An angle-dependent inverse-square term in two dimensions

(a) In polar coordinates in two dimensions, let K = −∇² − 4/r + V(θ)/r² with V = 2 + 2 cos 2θ − (1/10) cos 4θ (ħ²/2m = 1). Decide whether K is bounded below among states odd in θ, and if so enclose its lowest energy E₀ there.
(b) As in (a), with V = 2 + 2 cos 2θ − (1/5) cos 4θ.
(c) As in (a), with V = 2 + 2 cos 2θ − 2 cos 4θ.

Bounds are rounded outwards (lower ones down, upper ones up). Gaps and percentages come from the rounded numbers as printed.

(a) Let Λ be the lowest level among states odd in θ of the angular operator H = −d²/dθ² + V. The radial problem has Λ/r², so by Hardy's inequality K is bounded below in this sector if Λ > 0, and not if Λ < 0. Writing ψ = f(θ) sin θ turns H into −Δ + V on f, where Δf = f″ + 2f′ cot θ, with weight sin²θ, and V gains the constant 1. With c = cos θ ∈ [−1, 1] and the constant 1 included, V = −4c⁴/5 + 24c²/5 + 9/10.

For real W(θ), integrating ‖f′ + Wf‖² by parts gives H = A†A + U, with A = d/dθ + W and U = V + div W − W², where div W = W′ + 2W cot θ. As A†A ≥ 0, Λ ≥ inf U, and a number lies under U if the difference can be written with no negative term. With W = ac sin θ, U = (a² − 4/5)c⁴ + (−a² + 4a + 24/5)c² + 9/10 − a, and inf U is largest near a = −0.976. For W = −(39c/40) sin θ,
  div W = 39/40 − 39c²/10 and W² = 1521c²/1600 − 1521c⁴/1600
  U = 241c⁴/1600 − 81c²/1600 + 15/8
  U − 3741/2000 = 241c⁴/1600 − 81c²/1600 + 9/2000 = (729/5120)(c² − 8/45)² + 211c⁴/25600 ≥ 0
so Λ ≥ 3741/2000 = 1.8705.

Take f = 1 − c²/2 + c⁴/8, so that f′ = (c − c³/2) sin θ. Averaging over the normalized measure, ⟨cⁿ⁺²⟩/⟨cⁿ⟩ = (n + 1)/(n + 4) and odd moments vanish, so ⟨c²⟩ = 1/4, ⟨c⁴⟩ = 1/8, ⟨c⁶⟩ = 5/64, ⟨c⁸⟩ = 7/128, ⟨c¹⁰⟩ = 21/512 and ⟨c¹²⟩ = 33/1024. Then
  norm = ⟨c⁸/64 − c⁶/8 + c⁴/2 − c² + 1⟩ = 7/8192 − 5/512 + 1/16 − 1/4 + 1 = 6583/8192
  kinetic = ⟨−c⁸/4 + 5c⁶/4 − 2c⁴ + c²⟩ = −7/512 + 25/256 − 1/4 + 1/4 = 43/512
  potential = ⟨−c¹²/80 + 7c¹⁰/40 − 631c⁸/640 + 247c⁶/80 − 103c⁴/20 + 39c²/10 + 9/10⟩ = −33/81920 + 147/20480 − 4417/81920 + 247/1024 − 103/160 + 39/40 + 9/10 = 58381/40960
and Λ ≤ (43/512 + 58381/40960)/(6583/8192) = 61821/32915 < 1.878202.

So K is bounded below in this sector. Its Friedrichs extension has E₀ = −16/(1 + 2√Λ)², which increases with Λ: E₀ ≥ −16/(1 + 2√(3741/2000))² > −1.146736 and E₀ ≤ −16/(1 + 2√(61821/32915))² < −1.143289.

So −1.146736 ≤ E₀ ≤ −1.143289, a gap of 0.30% of the binding energy. Numerically (uncertified) E₀ ≈ −1.1433594. On the same scale the lower bound misses it by 0.30%, and the upper by 0.0062%.

(b) With c = cos θ ∈ [−1, 1] and the constant 1 included, V = −8c⁴/5 + 28c²/5 + 4/5.

With W = ac sin θ, U = (a² − 8/5)c⁴ + (−a² + 4a + 28/5)c² + 4/5 − a, and inf U is largest near a = −1.00. For W = −c sin θ,
  div W = 1 − 4c² and W² = c² − c⁴
  U = −3c⁴/5 + 3c²/5 + 9/5
  U − 9/5 = 3c²/5 − 3c⁴/5 = (3/5)c²(1 − c²) ≥ 0
so Λ ≥ 9/5 = 1.8.

Take f = 1 − 2c²/5, so that f′ = (4c/5) sin θ. Averaging over the normalized measure, ⟨cⁿ⁺²⟩/⟨cⁿ⟩ = (n + 1)/(n + 4) and odd moments vanish, so ⟨c²⟩ = 1/4, ⟨c⁴⟩ = 1/8, ⟨c⁶⟩ = 5/64 and ⟨c⁸⟩ = 7/128. Then
  norm = ⟨4c⁴/25 − 4c²/5 + 1⟩ = 1/50 − 1/5 + 1 = 41/50
  kinetic = ⟨−16c⁴/25 + 16c²/25⟩ = −2/25 + 4/25 = 2/25
  potential = ⟨−32c⁸/125 + 272c⁶/125 − 744c⁴/125 + 124c²/25 + 4/5⟩ = −7/500 + 17/100 − 93/125 + 31/25 + 4/5 = 363/250
and Λ ≤ (2/25 + 363/250)/(41/50) = 383/205 < 1.8683.

So K is bounded below in this sector. Its Friedrichs extension has E₀ = −16/(1 + 2√Λ)², which increases with Λ: E₀ ≥ −16/(1 + 2√(9/5))² = −16/(1 + 6√5/5)² > −1.1794 and E₀ ≤ −16/(1 + 2√(383/205))² < −1.1477.

So −1.1794 ≤ E₀ ≤ −1.1477, a gap of 2.8% of the binding energy. Numerically (uncertified) E₀ ≈ −1.14895. On the same scale the lower bound misses it by 2.7%, and the upper by 0.11%.

(c) With c = cos θ ∈ [−1, 1] and the constant 1 included, V = −16c⁴ + 20c² − 1.

With W = (bc³ + ac) sin θ, U = b²c⁸ + (2ab − b²)c⁶ + (a² − 2ab + 6b − 16)c⁴ + (−a² + 4a − 3b + 20)c² − a − 1, and inf U is largest near a = −2.48 and b = 1.94. For W = (2c³ − 49c/20) sin θ,
  div W = 12c⁴ − 79c²/5 + 49/20 and W² = −4c⁸ + 69c⁶/5 − 6321c⁴/400 + 2401c²/400
  U = 4c⁸ − 69c⁶/5 + 4721c⁴/400 − 721c²/400 + 29/20
  U − 27/20 = (c² − 1/10)²[(1 − c²)(9 − 4c²) + 13/80] + 4c²/25 + 67/8000 ≥ 0
so Λ ≥ 27/20 = 1.35.

Take f = 1 − 7c²/6 + 2c⁴/3, so that f′ = (7c/3 − 8c³/3) sin θ. Averaging over the normalized measure, ⟨cⁿ⁺²⟩/⟨cⁿ⟩ = (n + 1)/(n + 4) and odd moments vanish, so ⟨c²⟩ = 1/4, ⟨c⁴⟩ = 1/8, ⟨c⁶⟩ = 5/64, ⟨c⁸⟩ = 7/128, ⟨c¹⁰⟩ = 21/512 and ⟨c¹²⟩ = 33/1024. Then
  norm = ⟨4c⁸/9 − 14c⁶/9 + 97c⁴/36 − 7c²/3 + 1⟩ = 7/288 − 35/288 + 97/288 − 7/12 + 1 = 21/32
  kinetic = ⟨−64c⁸/9 + 176c⁶/9 − 161c⁴/9 + 49c²/9⟩ = −7/18 + 55/36 − 161/72 + 49/36 = 19/72
  potential = ⟨−64c¹²/9 + 304c¹⁰/9 − 224c⁸/3 + 835c⁶/9 − 2353c⁴/36 + 67c²/3 − 1⟩ = −11/48 + 133/96 − 49/12 + 4175/576 − 2353/288 + 67/12 − 1 = 47/64
and Λ ≤ (19/72 + 47/64)/(21/32) = 575/378 < 1.5212.

So K is bounded below in this sector. Its Friedrichs extension has E₀ = −16/(1 + 2√Λ)², which increases with Λ: E₀ ≥ −16/(1 + 2√(27/20))² > −1.4483 and E₀ ≤ −16/(1 + 2√(575/378))² < −1.3313.

So −1.4483 ≤ E₀ ≤ −1.3313, a gap of 8.8% of the binding energy. Numerically (uncertified) E₀ ≈ −1.33275. On the same scale the lower bound misses it by 8.7%, and the upper by 0.11%.